Charge transfer with four strictly correlated electrons on 7 sites of a Lieb lattice

A finite lattice model has four electrons, at most two per site. The sites are A (1,0), B (3,0), C (0,1), D (1,1), E (2,1), F (3,1), G (1,2):

    A   B
  C D E F
    G

The Coulomb pair energy 120/r is rounded to w = 120, 85, 60, 54, 42, 40, 38 at squared distances r² = 1, 2, 4, 5, 8, 9, 10. A pair on one site has w = 360. For 0 ≤ x ≤ 0.8 the mean occupations are ρ = A 0.5, B x, C 2 − x, D 0.8 − x, E 0.3, F x, G 0.4. A plan is a mixture of configurations (lists of occupied sites) with these means, and V(x) is the least mean repulsion of any plan.

The pair energies are
    A   B   C   D   E   F   G
A 360  60  85 120  85  54  60
B     360  38  54  85 120  42
C         360 120  60  40  85
D             360 120  60 120
E                 360 120  85
F                     360  54
G                         360

Lower bounds. For a potential u on the sites, let c be the least of repulsion minus summed u over the 161 configurations. Averaging over a plan gives V(x) ≥ c + Σ u_i ρ_i(x), a line of slope u_B + u_F − u_C − u_D. Each u below is optimal at the stated x, and a configuration that attains c is in brackets.
1. At x = 0, u = (160, 0, 460, 290, 110, 10, 160) has c = 890 − 1370 = −480 (ACCD) and Σuρ = 1329 − 740x, so V ≥ 849 − 740x.
2. At x = 0.8, u = (18, 19, 254, 53, 66, 58, 0) has c = 397 − 349 = 48 (ABCF) and Σuρ = 579.2 − 230x, so V ≥ 627.2 − 230x.
3. Lines 1 and 2 cross at x ≈ 0.43, where u = (94, 0, 355, 181, 92, 10, 80) has c = 735 − 896 = −161 (ACCE) and Σuρ = 961.4 − 526x, so V ≥ 800.4 − 526x.
4. Lines 1 and 3 cross at x ≈ 0.23, where u = (135, 0, 410, 240, 110, 10, 135) has c = 735 − 1065 = −330 (ACCE) and Σuρ = 1166.5 − 640x, so V ≥ 836.5 − 640x.
5. Lines 2 and 3 cross at x ≈ 0.59, where u = (47, 0, 306, 121, 32, 8, 20) has c = 370 − 373 = −3 (ABCG) and Σuρ = 749.9 − 419x, so V ≥ 746.9 − 419x.
6. Lines 1 and 4 cross at x ≈ 0.13, where u = (160, 0, 435, 265, 110, 10, 135) has c = 890 − 1295 = −405 (ACCD) and Σuρ = 1249 − 690x, so V ≥ 844 − 690x.
7. Lines 3 and 4 cross at x ≈ 0.32, where u = (117, 0, 392, 204, 92, 10, 117) has c = 735 − 993 = −258 (ACCE) and Σuρ = 1080.1 − 586x, so V ≥ 822.1 − 586x.
8. Lines 2 and 5 cross at x ≈ 0.63, where u = (47, 19, 286, 82, 32, 27, 0) has c = 397 − 379 = 18 (ABCF) and Σuρ = 670.7 − 322x, so V ≥ 688.7 − 322x.
9. Lines 4 and 7 cross at x ≈ 0.27, where u = (131, 0, 392, 218, 92, 10, 117) has c = 735 − 1007 = −272 (ACCE) and Σuρ = 1098.3 − 600x, so V ≥ 826.3 − 600x.
10. Lines 3 and 7 cross at x ≈ 0.36, where u = (94, 0, 369, 181, 92, 10, 94) has c = 735 − 924 = −189 (ACCE) and Σuρ = 995 − 540x, so V ≥ 806 − 540x.
11. Lines 2 and 8 cross at x ≈ 0.67, where u = (18, 19, 257, 53, 32, 27, 0) has c = 397 − 321 = 76 (ABCF) and Σuρ = 575 − 264x, so V ≥ 651 − 264x.
12. Lines 4 and 9 cross at x ≈ 0.26, where u = (135, 0, 396, 226, 96, 10, 121) has c = 735 − 1023 = −288 (ACCE) and Σuρ = 1117.5 − 612x, so V ≥ 829.5 − 612x.

Upper bounds. At both ends, and wherever the highest line changes, a plan attains it:
x = 0: 0.3 ACCD + 0.3 CCDE + 0.2 ACCG + 0.2 CCDG costs 0.3·890 + 0.3·840 + 0.2·760 + 0.2·890 = 849.
Lines 1 and 6, x = 5/50 = 0.1: 0.3 ACCG + 0.3 CCDE + 0.1 ACCD + 0.1 ACDG + 0.1 BCCD + 0.1 CCDF costs 0.3·760 + 0.3·840 + 0.1·890 + 0.1·590 + 0.1·730 + 0.1·740 = 775.
Lines 6 and 4, x = 7.5/50 = 0.15: 0.25 ACCG + 0.2 CCDE + 0.15 ACDG + 0.15 BCCD + 0.15 CCDF + 0.1 ACCE costs 0.25·760 + 0.2·840 + 0.15·590 + 0.15·730 + 0.15·740 + 0.1·735 = 740.5.
Lines 4 and 12, x = 7/28 = 0.25: 0.25 BCCD + 0.25 CCDF + 0.2 ACEG + 0.15 ACCG + 0.1 ACCE + 0.05 ACDG costs 0.25·730 + 0.25·740 + 0.2·460 + 0.15·760 + 0.1·735 + 0.05·590 = 676.5.
Lines 12 and 9, x = 3.2/12 = 4/15: 4/15 BCCD + 7/30 ACEG + 7/30 CCDF + 1/6 ACCG + 1/15 ACCE + 1/30 ACDF costs (4/15)·730 + (7/30)·460 + (7/30)·740 + (1/6)·760 + (1/15)·735 + (1/30)·479 = 666.3.
Lines 9 and 7, x = 4.2/14 = 0.3: 0.3 BCCD + 0.2 ACEG + 0.2 CCDF + 0.1 ACCE + 0.1 ACCG + 0.1 ACFG costs 0.3·730 + 0.2·460 + 0.2·740 + 0.1·735 + 0.1·760 + 0.1·378 = 646.3.
Lines 7 and 10, x = 16.1/46 = 0.35: 0.35 BCCD + 0.25 ACFG + 0.15 ACCE + 0.1 ACEG + 0.1 CCDF + 0.05 CCEG costs 0.35·730 + 0.25·378 + 0.15·735 + 0.1·460 + 0.1·740 + 0.05·735 = 617.
Lines 10 and 3, x = 5.6/14 = 0.4: 0.3 ACFG + 0.3 BCCD + 0.1 ACCE + 0.1 ACEG + 0.1 BCCE + 0.1 CCDF costs 0.3·378 + 0.3·730 + 0.1·735 + 0.1·460 + 0.1·641 + 0.1·740 = 590.
Lines 3 and 5, x = 53.5/107 = 0.5: 0.4 ACFG + 0.3 BCCE + 0.2 BCCD + 0.1 ACDF costs 0.4·378 + 0.3·641 + 0.2·730 + 0.1·479 = 537.4.
Lines 5 and 8, x = 58.2/97 = 0.6: 0.3 ACFG + 0.3 BCCE + 0.2 BCDF + 0.1 ABCG + 0.1 ACCF costs 0.3·378 + 0.3·641 + 0.2·432 + 0.1·370 + 0.1·664 = 495.5.
Lines 8 and 11, x = 37.7/58 = 0.65: 0.35 ACFG + 0.3 BCCE + 0.15 BCDF + 0.1 ABCF + 0.05 ABCG + 0.05 BCCF costs 0.35·378 + 0.3·641 + 0.15·432 + 0.1·397 + 0.05·370 + 0.05·636 = 479.4.
Lines 11 and 2, x = 23.8/34 = 0.7: 0.3 ACFG + 0.3 BCCE + 0.2 ABCF + 0.1 BCDF + 0.1 BCFG costs 0.3·378 + 0.3·641 + 0.2·397 + 0.1·432 + 0.1·379 = 466.2.
x = 0.8: 0.3 ABCF + 0.3 BCFG + 0.2 BCCE + 0.1 ACEF + 0.1 ACFG costs 0.3·397 + 0.3·379 + 0.2·641 + 0.1·444 + 0.1·378 = 443.2.
Mixing neighbouring plans attains it in between, so V is exact throughout. Its greatest sag below its end-to-end chord is 57.98, and relative to that the largest gap was 77% with 2 lines, 18% with 3, 16% with 4, 5.6% with 5 to 7, 1.8% with 8 to 10 and 0.24% with 11.

At a kink two potentials are optimal, so their difference stops a combination of counts n from fluctuating:
x | slope | in every optimal plan
0.1 | −740 → −690 | n(CDG) = 3
0.15 | −690 → −640 | n(ACD) = 3
0.25 | −640 → −612 | n(ABF) = 1
4/15 | −612 → −600 | n(BF) − n(D) = 0
0.3 | −600 → −586 | n(AD) = 1
0.35 | −586 → −540 | n(BEF) = 1
0.4 | −540 → −526 | n(CG) = 2
0.5 | −526 → −419 | 60n(B) + 58n(F) + 13n(A) + 11n(C) = 82, and also n(AB) = 1
0.6 | −419 → −322 | 39n(BF) + 20n(AE) − 19n(D) = 59, and also n(ADE) = 1
0.65 | −322 → −264 | n(ACD) = 2
0.7 | −264 → −230 | 34n(E) + 31n(F) − 3n(C) = 28, and also n(EF) = 1
For any bias b between −526 and −419, V(x) − bx is least at x = 0.5.